A quantum Hall bilayer at total filling 1/2 of a Landau level that is 90% n = 1 and 10% n = 0, with bare Coulomb repulsion

Spin-polarized electrons, half in each of two infinite planes, are confined to a Landau level that is 90% n = 1 and 10% n = 0, at total filling ν = 1/2, with no tunnelling. Lengths are in magnetic lengths ℓ, and energies in e²/ℓ. The pair potential is v(r) = 1/r, with transform v̂(k) = 2π/k. The level's form factor is F = 1 − (9/20)x, with x = k². Between the layers it is v_o = v(√(r² + d²)), for separations d = 0.4, 1.5 and 4. We bound ε, the least interaction energy per particle less the uniform mean field, in this projected model.

Bounds are rounded outwards: lower ones and their terms down, and upper ones (the trial states' energies) up. Gaps and percentages come from the printed numbers.

A particle has on average aₘ ≥ 0 partners of relative angular momentum m in its own layer, and bₘ ≥ 0 in the other. The guiding centres Rⱼ have three nonnegative structure factors s = ⟨|Σⱼσⱼ exp(ik·Rⱼ)|²⟩/N, averaged over angles. In s₊, σ = 1 and the mean density's peak is removed; in s₋, σ = ±1 by layer; and in sₓ, σ flips the layer. With [f] = ∫s f exp(−x/2) dx, x = k² and Laguerre's Lₘ(x),

aₘ = 1/2 − 2(−1)ᵐ + ([Lₘ]₊ + [Lₘ]₋)/2, bₘ = 1/2 + ([Lₘ]₊ − [Lₘ]₋)/2, [Lₘ]ₓ = (−1)ᵐ(2 − bₘ).

The last relation holds because swapping a pair's labels is, by the statistics, swapping its positions. Likewise aₘ = 0 for even m. With U_± = F²(v̂ ± v̂_o)/(8π), ε = ε₀ + ([U₊]₊ + [U₋]₋)/2, where ε₀ = −½∫(U₊ + U₋) exp(−x/2) dx = −0.44336, rounded down. Since s ≥ 0, any W ≤ U has [W] ≤ [U], and any Y ≥ 0 has [Y] ≥ 0. A certificate is a W whose moment the constraints bound from below. Interval arithmetic proves each inequality for all x > 0.

d = 0.4.
W₊ = 0.0605L₀ + 0.0105L₁ + 0.0505L₂ + 0.0065L₃ = 0.128 − 0.131x + 0.07x²/2 − 0.0065x³/6 ≤ U₊
W₋ = 0.0385L₀ + 0.0105L₁ + 0.0275L₂ + 0.0025L₃ = 0.079 − 0.073x + 0.035x²/2 − 0.0025x³/6 ≤ U₋
Y = 0.001L₀ ≥ 0

x | 0.5 | 1 | 1.7 | 2.4 | 4 | 6.9 | 10.7 | 15
U₊ | 0.3724 | 0.1263 | 0.0169 | 0.0016 | 0.1159 | 0.5692 | 1.413 | 2.588
W₊ | 0.0711 | 0.0309 | 0.0011 | 0.0002 | 0.0947 | 0.5346 | 1.406 | 2.382
U₋ | 0.0523 | 0.0249 | 0.0043 | 0.0005 | 0.0441 | 0.2742 | 0.8117 | 1.681
W₋ | 0.0468 | 0.0231 | 0.0034 | −0.0012 | 0.0403 | 0.2716 | 0.7910 | 1.515
Y | 0.0010 | 0.0010 | 0.0010 | 0.0010 | 0.0010 | 0.0010 | 0.0010 | 0.0010

So [W₊]₊ + [W₋]₋ − [Y]ₓ = 0.292 − 0.256ν + 0.023b₀ + 0.021a₁ + 0.023b₂ + 0.009a₃ + 0.004b₃, and ε ≥ −0.4434 + 0.0820 = −0.3614.

d = 1.5.
W₊ = 0.072L₀ + 0.0225L₁ + 0.046L₂ + 0.0075L₃ = 0.148 − 0.137x + 0.0685x²/2 − 0.0075x³/6 ≤ U₊
W₋ = 0.071L₀ + 0.0225L₁ + 0.045L₂ + 0.0075L₃ = 0.146 − 0.135x + 0.0675x²/2 − 0.0075x³/6 ≤ U₋

x | 0.5 | 1 | 2 | 2.1 | 4 | 7.8 | 8.5 | 15
U₊ | 0.2859 | 0.0925 | 0.0020 | 0.0006 | 0.0840 | 0.5725 | 0.6930 | 2.141
W₊ | 0.0879 | 0.0440 | 0.0010 | −0.0002 | 0.0680 | 0.5700 | 0.6904 | 1.581
U₋ | 0.1388 | 0.0588 | 0.0016 | 0.0005 | 0.0760 | 0.5554 | 0.6757 | 2.128
W₋ | 0.0868 | 0.0435 | 0.0010 | −0.0002 | 0.0660 | 0.5532 | 0.6693 | 1.496

So [W₊]₊ + [W₋]₋ = 0.348 − 0.296ν + 0.001b₀ + 0.045a₁ + 0.001b₂ + 0.015a₃, and ε ≥ −0.44336 + 0.10000 = −0.34336.

d = 4.
W₊ = 0.074L₀ + 0.024L₁ + 0.046L₂ + 0.0075L₃ = 0.1515 − 0.1385x + 0.0685x²/2 − 0.0075x³/6 ≤ U₊
W₋ = W₊ ≤ U₋

x | 0.5 | 1 | 2 | 3.9 | 8 | 15
U₊ | 0.2249 | 0.0770 | 0.0018 | 0.0722 | 0.5975 | 2.134
W₊ | 0.0907 | 0.0460 | 0.0015 | 0.0581 | 0.5955 | 1.562
U₋ | 0.1998 | 0.0742 | 0.0018 | 0.0721 | 0.5975 | 2.134

So [W₊]₊ + [W₋]₋ = 0.354 − 0.303ν + 0.048a₁ + 0.015a₃, and ε ≥ −0.44336 + 0.10125 = −0.34211.

Upper bounds come from Hartree–Fock states. In a coherent one every electron is in the layers' even superposition, and in a staggered one each layer has its own shifted copy of the pattern.

State | d = 0.4 | d = 1.5 | d = 4
coherent uniform occupation | −0.192 | −0.1617 | −0.1381
coherent stripes | −0.307 (period 4.8) | −0.2630 (period 4.8) | −0.2220 (period 4.8)
coherent triangular Wigner crystal | −0.309 | −0.2653 | −0.2240
coherent triangular crystal of 2-particle bubbles | −0.313 | −0.2679 | −0.2261
coherent triangular crystal of 3-particle bubbles | −0.305 | −0.2623 | −0.2215
staggered stripes | −0.299 (period 9) | −0.2762 (period 5.2) | −0.2751 (period 5)
staggered triangular Wigner crystal | −0.307 | −0.3073 | −0.3072
staggered square Wigner crystal | −0.307 | −0.3051 | −0.3042
staggered square crystal of 2-particle bubbles | −0.305 | −0.2769 | −0.2619

Optimized lower bounds follow, first from the pair constraints up to a given m, and last with one group of them left out.

Constraints | d = 0.4 | d = 1.5 | d = 4 | Time
s ≥ 0 alone | −0.444 | −0.4434 | −0.4434 | –
m ≤ 1 | −0.444 | −0.4434 | −0.4434 | 0.1 s
m ≤ 3 | −0.359 | −0.3422 | −0.3415 | 0.1 s
m ≤ 5 | −0.358 | −0.3378 | −0.3362 | 0.2 s
m ≤ 7 | −0.358 | −0.3377 | −0.3362 | 0.3 s
m ≤ 11 | −0.358 | −0.3373 | −0.3357 | 0.4 s
m ≤ 15 | −0.358 | −0.3371 | −0.3352 | 0.5 s
m ≤ 19 | −0.358 | −0.3371 | −0.3352 | 0.5 s
m ≤ 19 without the statistics' zeros | −0.358 | −0.3375 | −0.3357 | –
m ≤ 18 without aₘ ≥ 0 | −0.363 | −0.3510 | −0.3506 | –
m ≤ 19 without bₘ ≥ 0 | −0.374 | −0.3381 | −0.3352 | –
m ≤ 19 without sₓ ≥ 0 | −0.358 | −0.3371 | −0.3352 | –

With gaps relative to the best trial energy:
At d = 0.4, −0.358 ≤ ε ≤ −0.313 (14%).
At d = 1.5, −0.3371 ≤ ε ≤ −0.3073 (9.7%).
At d = 4, −0.3352 ≤ ε ≤ −0.3072 (9.1%).

The first amplitudes at the relaxations' optima are uncertified, and 0 means under 0.0005.

m | 0 | 1 | 2 | 3 | 4 | 5 | 6 | 7
pseudopotential Vₘ in a layer | 0.622 | 0.441 | 0.433 | 0.310 | 0.261 | 0.231 | 0.209 | 0.193
d = 0.4, Vₘ across | 0.534 | 0.414 | 0.372 | 0.301 | 0.258 | 0.229 | 0.208 | 0.192
d = 0.4, aₘ | 0 | 0 | 0 | 0 | 0 | 2.69 | 0 | 0
d = 0.4, bₘ | 0 | 1.13 | 0 | 0 | 1.77 | 2.11 | 0 | 0
d = 1.5, Vₘ across | 0.375 | 0.324 | 0.287 | 0.256 | 0.231 | 0.211 | 0.195 | 0.182
d = 1.5, aₘ | 0 | 0 | 0 | 0 | 0 | 0.66 | 0 | 5.24
d = 1.5, bₘ | 0 | 1.35 | 0 | 0 | 2.09 | 0.85 | 0 | 0
d = 4, Vₘ across | 0.211 | 0.198 | 0.186 | 0.176 | 0.168 | 0.160 | 0.153 | 0.147
d = 4, aₘ | 0 | 0 | 0 | 0 | 0 | 0.60 | 0 | 5.27
d = 4, bₘ | 0 | 0.30 | 2.39 | 0.28 | 0 | 0 | 0.39 | 0.51